Casimir bounds for a Heisenberg magnet on an infinite diamond chain

Site i has spin sᵢ and spin vector Sᵢ (ħ = 1). H is the sum of h over all shifts of the site numbers by multiples of 3. Enclose the ground-state energy per cell, e₀, for
  (a) h = 3S₁·S₂ + 3S₁·S₃ + S₂·S₃ + S₂·S₄ + S₃·S₄, with all spins 3/2
  (b) h = 4S₁·S₂ + 4S₁·S₃ + 4S₂·S₃ + S₂·S₄ + S₃·S₄, with spin 1 on site 1; 1/2 on sites 2 and 3

(a) Giving each term its own lowest eigenvalue, e₀ ≥ −135/4. Larger blocks can do better, and the addition of angular momenta solves some of them. Translates of a term count as the same term.

If the spins of two groups of sites add up to p ≥ q, the scalar product of their spin vectors is at least −q(p + 1). Allowing stars (a site with some of its neighbours), write h as the sum of the left sides in
  (3/2)S₁·(S₂ + S₃) ≥ −(3/2)·(3/2)·4 = −9
  S₄·(S₂ + S₃ + S₅ + S₆) ≥ −(3/2)·7 = −21/2
  (1/2)S₂·(S₁ + S₃) ≥ −(1/2)·(3/2)·4 = −3
  (1/2)S₃·(S₁ + S₂) ≥ −3
The shared terms add up: 3/2 + 1 + 1/2 = 3 for S₁·S₂, S₁·S₃; 1/2 + 1/2 = 1 for S₂·S₃. So e₀ ≥ −51/2 = −25.5.

Over all pairs of a group with total spin S, Σ Sᵢ·Sⱼ = [S(S+1) − Σ sᵢ(sᵢ+1)]/2. Allowing fully connected groups, write h as the sum of the left sides in
  S₁·(S₂ + S₃) ≥ −(3/2)·4 = −6
  S₄·(S₂ + S₃ + S₅ + S₆) ≥ −21/2
  S₁·S₂ + S₁·S₃ + S₂·S₃ ≥ (3/4 − 3·(15/4))/2 = −21/4
Here 1 + 1 + 1 = 3 for S₁·S₂, S₁·S₃. So e₀ ≥ −87/4 = −21.75. Allowing bipartite blocks (two groups with every bond between them) gains nothing.

For an upper bound, take the state, repeated every three sites, with
  S₂ + S₃ (spin 3) and S₁ coupled to spin 3/2 up, with scalar product −6 and ⟨S₁ᶻ⟩ = −9/10, ⟨S₂ᶻ⟩ = ⟨S₃ᶻ⟩ = 6/5
In a group of sites at its largest spin p, Sᵢ acts as sᵢ/p times the group's spin, and an inner bond gives sᵢsⱼ. The moments follow from a rule: if spins p and q are coupled to total spin S with Sᶻ = S, the first has the mean z component [S(S+1) + p(p+1) − q(q+1)]/(2S + 2). A bond between separate factors of the state gives ⟨Sᵢᶻ⟩⟨Sⱼᶻ⟩. This gives ⟨h⟩ = 3·(−3) + 3·(−3) + 9/4 + (6/5)·(−9/10) + (6/5)·(−9/10) = −17.91.

Hence −21.75 ≤ e₀ ≤ −17.91, a gap of 21% of the trial energy's depth below the spectrum's mean (at 0). A ring of 6 sites gives −19.371 (uncertified).

(b) Term by term, e₀ ≥ −13.

Allowing stars, write h as the sum of the left sides in
  S₁·(S₂ + S₃) ≥ −1·2 = −2
  S₄·(S₂ + S₃ + S₅ + S₆) ≥ −1·3 = −3
  2S₂·(S₁ + S₃) ≥ −2·(1/2)·(5/2) = −5/2
  2S₃·(S₁ + S₂) ≥ −5/2
Here 1 + 1 + 2 = 4 for S₁·S₂, S₁·S₃; 2 + 2 = 4 for S₂·S₃. So e₀ ≥ −10.

Allowing fully connected groups, write h as the sum of the left sides in
  (1/2)S₄·(S₂ + S₃ + S₅ + S₆) ≥ −(1/2)·1·3 = −3/2
  (1/2)S₂·(S₁ + S₃ + S₄) ≥ −(1/2)·(1/2)·(7/2) = −7/8
  (1/2)S₃·(S₁ + S₂ + S₄) ≥ −7/8
  3[S₁·S₂ + S₁·S₃ + S₂·S₃] ≥ 3(0 − 2 − 2·(3/4))/2 = −21/4
Here 1/2 + 1/2 = 1 for S₂·S₄, S₃·S₄; 1/2 + 1/2 + 3 = 4 for S₁·S₂, S₁·S₃, S₂·S₃. So e₀ ≥ −17/2 = −8.5. Allowing bipartite blocks gains nothing.

For an upper bound, take the state, repeated every three sites, with
  S₂ + S₃ (spin 1) and S₁ coupled to spin 0, with scalar product −2
This gives ⟨h⟩ = 4·(−1) + 4·(−1) + 4·(1/4) = −7.

Hence −8.5 ≤ e₀ ≤ −7, a gap of 21% of the trial energy's depth below the spectrum's mean (at 0). A ring of 9 sites gives −7.210.